Local energies for a lattice exciton on a graph of six sites and nine bonds

The bonds ⟨ij⟩ are 1–2, 1–3, 2–4, 3–4, 3–5, 3–6, 4–5, 4–6, 5–6. An electron hops with amplitude −t and a hole with −t′. They have energy U on the same site and V on bonded sites. Enclose the lowest eigenvalue E₀ for
  (a) t = 2 on 1–2, 1–3, 2–4 and 1 elsewhere; t′ = 1 on 3–4, 5–6 and 2 elsewhere; U = −3; V = 0
  (b) t = 1; t′ = 1; U = −4; V = −2

Bounds are rounded outwards (lower ones down, upper ones up). Percentages come from the rounded numbers as printed.

(a) Let ψ depend on the particles' sites, in the order named. No off-diagonal element is positive, so by Perron–Frobenius some ground state is nonnegative and has every symmetry. Up to the site permutations (5 6) and (1 2)(3 4), the amplitudes (with their weights) are ψ₁ on [1,1] (2), ψ₂ on [1,2] (2), ψ₃ on [1,3] (2), ψ₄ on [1,4] (2), ψ₅ on [1,5] (4), ψ₆ on [3,1] (2), ψ₇ on [3,2] (2), ψ₈ on [3,3] (2), ψ₉ on [3,4] (2), ψ₁₀ on [3,5] (4), ψ₁₁ on [5,1] (4), ψ₁₂ on [5,3] (4), ψ₁₃ on [5,5] (2), ψ₁₄ on [5,6] (2). The weight w counts the configurations that share an amplitude. H is symmetric for the squared norm Σ wψ², and ⟨H⟩ = Σ wψ(Hψ)/Σ wψ². On the amplitudes, H acts as
  (Hψ)₁ = −3ψ₁ − 4ψ₂ − 2ψ₃ − 2ψ₆
  (Hψ)₂ = −4ψ₁ − 2ψ₄ − 2ψ₇
  (Hψ)₃ = −2ψ₁ − 3ψ₄ − 4ψ₅ − 2ψ₈
  (Hψ)₄ = −2ψ₂ − 3ψ₃ − 4ψ₅ − 2ψ₉
  (Hψ)₅ = −2ψ₃ − 2ψ₄ − 3ψ₅ − 2ψ₁₀
  (Hψ)₆ = −2ψ₁ − 3ψ₇ − 2ψ₈ − 2ψ₁₁
  (Hψ)₇ = −2ψ₂ − 3ψ₆ − 2ψ₉ − 2ψ₁₁
  (Hψ)₈ = −2ψ₃ − 2ψ₆ − 3ψ₈ − 2ψ₉ − 4ψ₁₀ − 2ψ₁₂
  (Hψ)₉ = −2ψ₄ − 2ψ₇ − 2ψ₈ − 4ψ₁₀ − 2ψ₁₂
  (Hψ)₁₀ = −2ψ₅ − 2ψ₈ − 2ψ₉ − 2ψ₁₀ − ψ₁₃ − ψ₁₄
  (Hψ)₁₁ = −ψ₆ − ψ₇ − 3ψ₁₁ − 2ψ₁₂
  (Hψ)₁₂ = −ψ₈ − ψ₉ − 2ψ₁₁ − 2ψ₁₂ − 2ψ₁₃ − 2ψ₁₄
  (Hψ)₁₃ = −2ψ₁₀ − 4ψ₁₂ − 3ψ₁₃ − 2ψ₁₄
  (Hψ)₁₄ = −2ψ₁₀ − 4ψ₁₂ − 2ψ₁₃
The row sums are −11, −8, −11, −11, −9, −9, −9, −15, −12, −10, −7, −10, −11, −8, so E₀ ≥ −15 (Gershgorin).

For any positive ψ, the lowest level is a weighted average of the entry-by-entry ratios Hψ/ψ, as the overlap of ψ with that nonnegative ground state shows. So the least ratio is a lower bound (Barta), while ⟨H⟩ is an upper bound. ψ = (4, 3, 4, 4, 3, 3, 3, 6, 5, 4, 2, 4, 4, 3) gives Hψ = (−38, −30, −44, −40, −33, −33, −29, −66, −50, −43, −20, −37, −42, −32), with ratios of about −9.5, −10, −11, −10, −11, −11, −9.67, −11, −10, −10.75, −10, −9.25, −10.5, −10.67. The least gives E₀ ≥ −11, and ⟨H⟩ = (−304 − 180 − 352 − 320 − 396 − 198 − 174 − 792 − 500 − 688 − 160 − 592 − 336 − 192)/(32 + 18 + 32 + 32 + 36 + 18 + 18 + 72 + 50 + 64 + 16 + 64 + 32 + 18) = −2592/251 ≤ −10.3266.

ψ = (11, 9, 13, 12, 10, 10, 9, 20, 15, 13, 6, 11, 12, 9) gives Hψ = (−115, −86, −138, −127, −106, −101, −90, −210, −156, −137, −59, −111, −124, −94), with ratios of about −10.45, −9.56, −10.62, −10.58, −10.6, −10.1, −10, −10.5, −10.4, −10.54, −9.83, −10.09, −10.33, −10.44. The least gives E₀ ≥ −138/13 ≥ −10.6154, and ⟨H⟩ = (−2530 − 1548 − 3588 − 3048 − 4240 − 2020 − 1620 − 8400 − 4680 − 7124 − 1416 − 4884 − 2976 − 1692)/(242 + 162 + 338 + 288 + 400 + 200 + 162 + 800 + 450 + 676 + 144 + 484 + 288 + 162) ≤ −10.3765.

Hence −10.6154 ≤ E₀ ≤ −10.3765, a gap of 3.2% of the trial energy's depth below the best unsymmetrized configuration (at −3). Numerically (uncertified) E₀ ≈ −10.3896, so the lower bound has 95% of the slack.

(b) Now
  (Hψ)₁ = −4ψ₁ − 2ψ₂ − ψ₃ − ψ₆
  (Hψ)₂ = −2ψ₁ − 2ψ₂ − ψ₄ − ψ₇
  (Hψ)₃ = −ψ₁ − 2ψ₃ − 2ψ₄ − 2ψ₅ − ψ₈
  (Hψ)₄ = −ψ₂ − 2ψ₃ − 2ψ₅ − ψ₉
  (Hψ)₅ = −ψ₃ − ψ₄ − 2ψ₅ − ψ₁₀
  (Hψ)₆ = −ψ₁ − 2ψ₆ − 2ψ₇ − ψ₈ − 2ψ₁₁
  (Hψ)₇ = −ψ₂ − 2ψ₆ − ψ₉ − 2ψ₁₁
  (Hψ)₈ = −ψ₃ − ψ₆ − 4ψ₈ − 2ψ₉ − 2ψ₁₀ − 2ψ₁₂
  (Hψ)₉ = −ψ₄ − ψ₇ − 2ψ₈ − 2ψ₉ − 2ψ₁₀ − 2ψ₁₂
  (Hψ)₁₀ = −ψ₅ − ψ₈ − ψ₉ − 4ψ₁₀ − ψ₁₃ − ψ₁₄
  (Hψ)₁₁ = −ψ₆ − ψ₇ − 2ψ₁₁ − ψ₁₂
  (Hψ)₁₂ = −ψ₈ − ψ₉ − ψ₁₁ − 4ψ₁₂ − ψ₁₃ − ψ₁₄
  (Hψ)₁₃ = −2ψ₁₀ − 2ψ₁₂ − 4ψ₁₃ − 2ψ₁₄
  (Hψ)₁₄ = −2ψ₁₀ − 2ψ₁₂ − 2ψ₁₃ − 2ψ₁₄
The row sums are −8, −6, −8, −6, −5, −8, −6, −12, −10, −9, −5, −9, −10, −8, so E₀ ≥ −12.

ψ = (2, 2, 3, 2, 2, 3, 2, 6, 5, 4, 2, 4, 5, 4) gives Hψ = (−18, −12, −22, −17, −13, −22, −17, −56, −42, −38, −13, −38, −44, −34), with ratios of about −9, −6, −7.33, −8.5, −6.5, −7.33, −8.5, −9.33, −8.4, −9.5, −6.5, −9.5, −8.8, −8.5. The least gives E₀ ≥ −19/2 = −9.5, and ⟨H⟩ = (−72 − 48 − 132 − 68 − 104 − 132 − 68 − 672 − 420 − 608 − 104 − 608 − 440 − 272)/(8 + 8 + 18 + 8 + 16 + 18 + 8 + 72 + 50 + 64 + 16 + 64 + 50 + 32) = −937/108 ≤ −8.6759.

ψ = (3, 2, 5, 4, 3, 5, 4, 16, 12, 11, 3, 11, 13, 10) gives Hψ = (−26, −18, −43, −30, −26, −43, −30, −142, −108, −98, −26, −98, −116, −90), with ratios of about −8.67, −9, −8.6, −7.5, −8.67, −8.6, −7.5, −8.875, −9, −8.91, −8.67, −8.91, −8.92, −9. The least gives E₀ ≥ −9, and ⟨H⟩ = (−156 − 72 − 430 − 240 − 312 − 430 − 240 − 4544 − 2592 − 4312 − 312 − 4312 − 3016 − 1800)/(18 + 8 + 50 + 32 + 36 + 50 + 32 + 512 + 288 + 484 + 36 + 484 + 338 + 200) = −2846/321 ≤ −8.8660.

Hence −9 ≤ E₀ ≤ −8.8660, a gap of 2.8% of the trial energy's depth below the best unsymmetrized configuration (at −4). Numerically E₀ ≈ −8.8764, so the lower bound has 92% of the slack.